Bounds from concavity in the attractive Hubbard model on the two-leg ladder at n = 1

Spin-½ electrons move on an infinite one-dimensional lattice with sites A and B in each cell. Each cell's bonds, with the far end's cell offset in brackets, are of two types:
  α (legs): A–A(1), B–B(1)
  β (rungs): A–B
Each site has three bonds.

  H = −Σ_bonds t T_ij + Σ_sites (U/2) q_i²,

with T_ij = Σ_σ (c†_iσ c_jσ + h.c.) and q_i = n_i − 1. Here t = 1 and U = −8. There is n = 1 electron per site, and e is the ground-state energy per site. What do energy bounds at other values of U prove about w = ⟨∂H/∂U⟩ per site, in any ground state at U = −8?

Bounds on e and w are rounded outwards (lower ones down, upper ones up), and a tiny safety margin can shift even round values. Gaps come from the printed numbers.

Here w = 0.5⟨q_i²⟩, averaged over equivalent terms. The ground state at U = −8 is a trial state at any other U, so e(U) ≤ e(−8) + (U + 8)w. A lower bound at a larger U therefore limits w from below, and one at a smaller U from above.

Lower bounds come from Anderson's argument. In a symmetry-averaged state equivalent terms have equal means, so one cell of H has the same mean as any cluster operator h with the same total coefficient for each type of term. That mean is at least the lowest level of h over all particle numbers. All sites are equivalent. The coefficients are optimized on the sites A0 A1 B1 A2, and then on A0 B0 A1 B1 A2 B2 A3 B3, there with T_ij and S_i·S_j allowed on further pairs (S_i the spin at i), in 3 s a point. Sites are named by position, so B1 is site B of cell 1. Upper bounds are from matrix-product states of bond dimension up to 56. The gap between the two is given relative to the energy that the upper bound gains over uncorrelated sites, filled at random so as to minimize just the on-site terms.

At U = −8, with sites numbered from 1 as listed, the coefficients on four sites round to
  h = −2(T_12 + T_24)/2 − T_23 − 0.76(q_1² + q_4²)/2 − 6.86 q_2² − 0.38 q_3².
With 0, 1, 2, … electrons the lowest levels are about −8.00, −8.05, −9.236, −8.96, −9.236, −8.96, −9.236, −8.05, −8.00. The proved minimum gives e ≥ −9.2361/2 ≥ −4.619.

At U = −16, the coefficients on four sites round to
  h = −2(T_12 + T_24)/2 − T_23 − 1.39(q_1² + q_4²)/2 − 13.91 q_2² − 0.7 q_3².
The levels are about −16.00, −15.53, −16.606, −16.02, −16.606, −16.02, −16.606, −15.53, −16.00. The proved minimum gives e ≥ −16.6056/2 ≥ −8.303.

The table's other lower bounds, including all those on 8 sites, come from separate certificates that are not shown. Unless stated otherwise, what follows uses the better lower bound in each row.
U | lower bound, 4 sites | lower bound, 8 sites | upper bound | uncorrelated sites | gap
−32 | −16.141 | −16.122 | – | – | –
−24 | −12.193 | −12.162 | – | – | –
−16 | −8.303 | −8.241 | −8.230 | −8.000 | 4.8%
−12 | −6.415 | −6.316 | – | – | –
−8 | −4.619 | −4.457 | −4.425 | −4.000 | 7.5%
−6 | −3.781 | −3.582 | – | – | –
−4 | −3.001 | −2.779 | −2.705 | −2.000 | 10%
−2 | −2.303 | −2.082 | – | – | –
0 | −1.733 | −1.514 | – | – | –

The chords from U = −8 are:
  to −32: w ≤ (−4.425 + 16.122)/24 ≤ 0.488
  to −24: w ≤ (−4.425 + 12.162)/16 ≤ 0.484
  to −16: w ≤ (−4.425 + 8.241)/8 ≤ 0.477
  to −12: w ≤ (−4.425 + 6.316)/4 ≤ 0.473
  to −6: w ≥ (−3.582 + 4.425)/2 ≥ 0.421
  to −4: w ≥ (−2.779 + 4.425)/4 ≥ 0.411
  to −2: w ≥ (−2.082 + 4.425)/6 ≥ 0.390
  to 0: w ≥ (−1.514 + 4.425)/8 ≥ 0.363
So 0.421 ≤ w ≤ 0.473, from U = −6 and −12. The trial state has 0.456 (uncertified). With four sites the range is 0.356 to 0.485.

At U = −16 the best chords go to −12 and −24: w ≥ (−6.316 + 8.230)/4 ≥ 0.478 and w ≤ (−8.230 + 12.162)/8 ≤ 0.492, against 0.487 in the trial state.
At U = −4 the best chords go to −2 and −8: w ≥ (−2.082 + 2.705)/2 ≥ 0.311 and w ≤ (−2.705 + 4.457)/4 ≤ 0.438, against 0.391 in the trial state.
Thus w falls by at least 0.04 from U = −16 to −4. Concavity also fills in the table: e(−7) is at least the average of −4.457 and −3.582, so at least −4.020, and at most −4.425 + 1 × (0.473) ≤ −3.952.